A particle in a wavy disc with the harmonics 3 and 5

A hard wall follows (ρ cos t, ρ sin t), with ρ = 1 + 0.1 cos 3t + 0.05 cos 5t. Bound the lowest eigenvalue λ of the continuum −∇² inside.

Bounds, including those on the sums u and v, are rounded outwards (lower ones down, upper ones up). Percentages come from the printed bounds.

The area is 1.00625π, so Faber–Krahn gives λ ≥ 5.747. In polar coordinates, these two sums solve −∇²ψ = k²ψ exactly, for k = 2.42 and 2.49:

u = J₀(2.42r) − 0.01 J₁(2.42r) cos θ − 0.04 J₂(2.42r) cos 2θ + 0.62 J₃(2.42r) cos 3θ + 0.03 J₄(2.42r) cos 4θ + 3.9 J₅(2.42r) cos 5θ − 4 J₆(2.42r) cos 6θ − 5.2 J₇(2.42r) cos 7θ − 180 J₈(2.42r) cos 8θ
v = J₀(2.49r) + 0.02 J₁(2.49r) cos θ − 0.07 J₂(2.49r) cos 2θ + 0.62 J₃(2.49r) cos 3θ + 0.02 J₄(2.49r) cos 4θ + 3.4 J₅(2.49r) cos 5θ − 3.4 J₆(2.49r) cos 6θ − 5.1 J₇(2.49r) cos 7θ − 140 J₈(2.49r) cos 8θ

Along the part of the wall that symmetry doesn't repeat, with each term rounded to five decimals and left out if that gives zero:

t | r | u on the wall | v on the wall
0° | 1.150 | −0.17802 − 0.00415 − 0.01906 + 0.16712 + 0.00314 + 0.12182 − 0.03043 − 0.00815 − 0.05048 = 0.00179 | −0.21037 + 0.00776 − 0.03371 + 0.17634 + 0.00229 + 0.12006 − 0.03018 − 0.00962 − 0.04869 = −0.02612
15° | 1.084 | −0.10730 − 0.00449 − 0.01599 + 0.10500 + 0.00130 + 0.02433 + 0.00143 + 0.01608 = 0.02036 | −0.14169 + 0.00854 − 0.02846 + 0.11123 + 0.00095 + 0.02403 + 0.00169 + 0.01553 = −0.00818
30° | 0.957 | 0.04735 − 0.00465 − 0.00833 − 0.00085 − 0.04662 + 0.01101 + 0.00210 + 0.00620 = 0.00621 | 0.01181 + 0.00908 − 0.01498 − 0.00063 − 0.04624 + 0.01098 + 0.00249 + 0.00600 = −0.02149
45° | 0.894 | 0.13085 − 0.00397 − 0.06839 − 0.00135 − 0.02792 − 0.00109 − 0.00734 = 0.02079 | 0.09601 + 0.00781 − 0.07315 − 0.00099 − 0.02774 − 0.00129 − 0.00712 = −0.00647
60° | 0.925 | 0.08907 − 0.00275 + 0.00805 − 0.10482 − 0.00076 + 0.02309 − 0.00911 − 0.00097 + 0.00478 = 0.00658 | 0.05379 + 0.00539 + 0.01451 − 0.11195 − 0.00056 + 0.02292 − 0.00909 − 0.00115 + 0.00463 = −0.02151
75° | 0.978 | 0.02044 − 0.00136 + 0.01473 − 0.08411 + 0.00092 + 0.05734 + 0.00271 + 0.00731 = 0.01798 | −0.01515 + 0.00265 + 0.02645 − 0.08961 + 0.00067 + 0.05684 + 0.00321 + 0.00708 = −0.00786
90° | 1.000 | −0.00785 + 0.01737 + 0.00198 + 0.01411 − 0.01741 = 0.00820 | −0.04340 + 0.03113 + 0.00146 + 0.01405 − 0.01685 = −0.01361
105° | 1.022 | −0.03550 + 0.00130 + 0.01532 + 0.09286 + 0.00107 − 0.07015 − 0.00364 + 0.01032 = 0.01158 | −0.07089 − 0.00251 + 0.02742 + 0.09871 + 0.00078 − 0.06943 − 0.00431 + 0.00998 = −0.01025
120° | 1.075 | −0.09751 + 0.00235 + 0.00918 + 0.14606 − 0.00126 − 0.04537 − 0.02105 + 0.00262 + 0.01513 = 0.01015 | −0.13210 − 0.00449 + 0.01636 + 0.15481 − 0.00092 − 0.04483 − 0.02092 + 0.00310 + 0.01462 = −0.01437
135° | 1.106 | −0.13207 + 0.00317 + 0.10946 − 0.00277 + 0.07272 + 0.00447 − 0.03758 = 0.01740 | −0.16589 − 0.00601 + 0.11581 − 0.00202 + 0.07178 + 0.00528 − 0.03628 = −0.01733
150° | 1.043 | −0.06063 + 0.00425 − 0.00899 − 0.00114 + 0.06883 + 0.01785 − 0.00373 + 0.01204 = 0.02848 | −0.09578 − 0.00817 − 0.01606 − 0.00084 + 0.06808 + 0.01775 − 0.00442 + 0.01164 = −0.02780
165° | 0.916 | 0.10062 + 0.00535 − 0.01380 − 0.07251 + 0.00073 − 0.01145 − 0.00047 + 0.00444 = 0.01291 | 0.06545 − 0.01049 − 0.02489 − 0.07747 + 0.00054 − 0.01137 − 0.00056 + 0.00431 = −0.05448
180° | 0.850 | 0.19113 + 0.00572 − 0.01462 − 0.08566 + 0.00113 − 0.03129 − 0.00565 + 0.00110 − 0.00497 = 0.05689 | 0.15724 − 0.01133 − 0.02647 − 0.09179 + 0.00083 − 0.03112 − 0.00564 + 0.00131 − 0.00482 = −0.01179

A fine grid with a bound on the second derivative proves u ≥ 0.0017 and v ≤ −0.0061 on the whole wall. As v(0) = 1, a nodal domain of v lies inside, so λ ≤ 2.49² = 6.2001. If u were negative somewhere inside, that nodal domain would have the level 2.42², and so by Faber–Krahn an area of at least 0.9874π. For r ≤ 0.15, |Jₘ(x)| ≤ (x/2)ᵐ/m! gives u ≥ J₀(0.363) − 0.004 > 0. The remaining area 0.98375π is too small. So u is positive, and by Barta λ ≥ 2.42² = 5.8564. Linear programs for the coefficients, which must leave a margin for the gaps in the grid, give:

highest order | lower | upper | gap/upper | time
0 | 4.37 | 8.01 | 45% | 0.1 s
1 | 4.57 | 7.54 | 39% | 0.3 s
2 | 4.81 | 7.21 | 33% | 0.3 s
4 | 5.37 | 6.61 | 19% | 0.4 s
7 | 5.79 | 6.25 | 7.4% | 0.7 s
11 | 5.95 | 6.08 | 2.1% | 0.8 s
17 | 5.992 | 6.035 | 0.71% | 1.3 s

The best lower bound, 5.992, beats Faber–Krahn by 4.3%.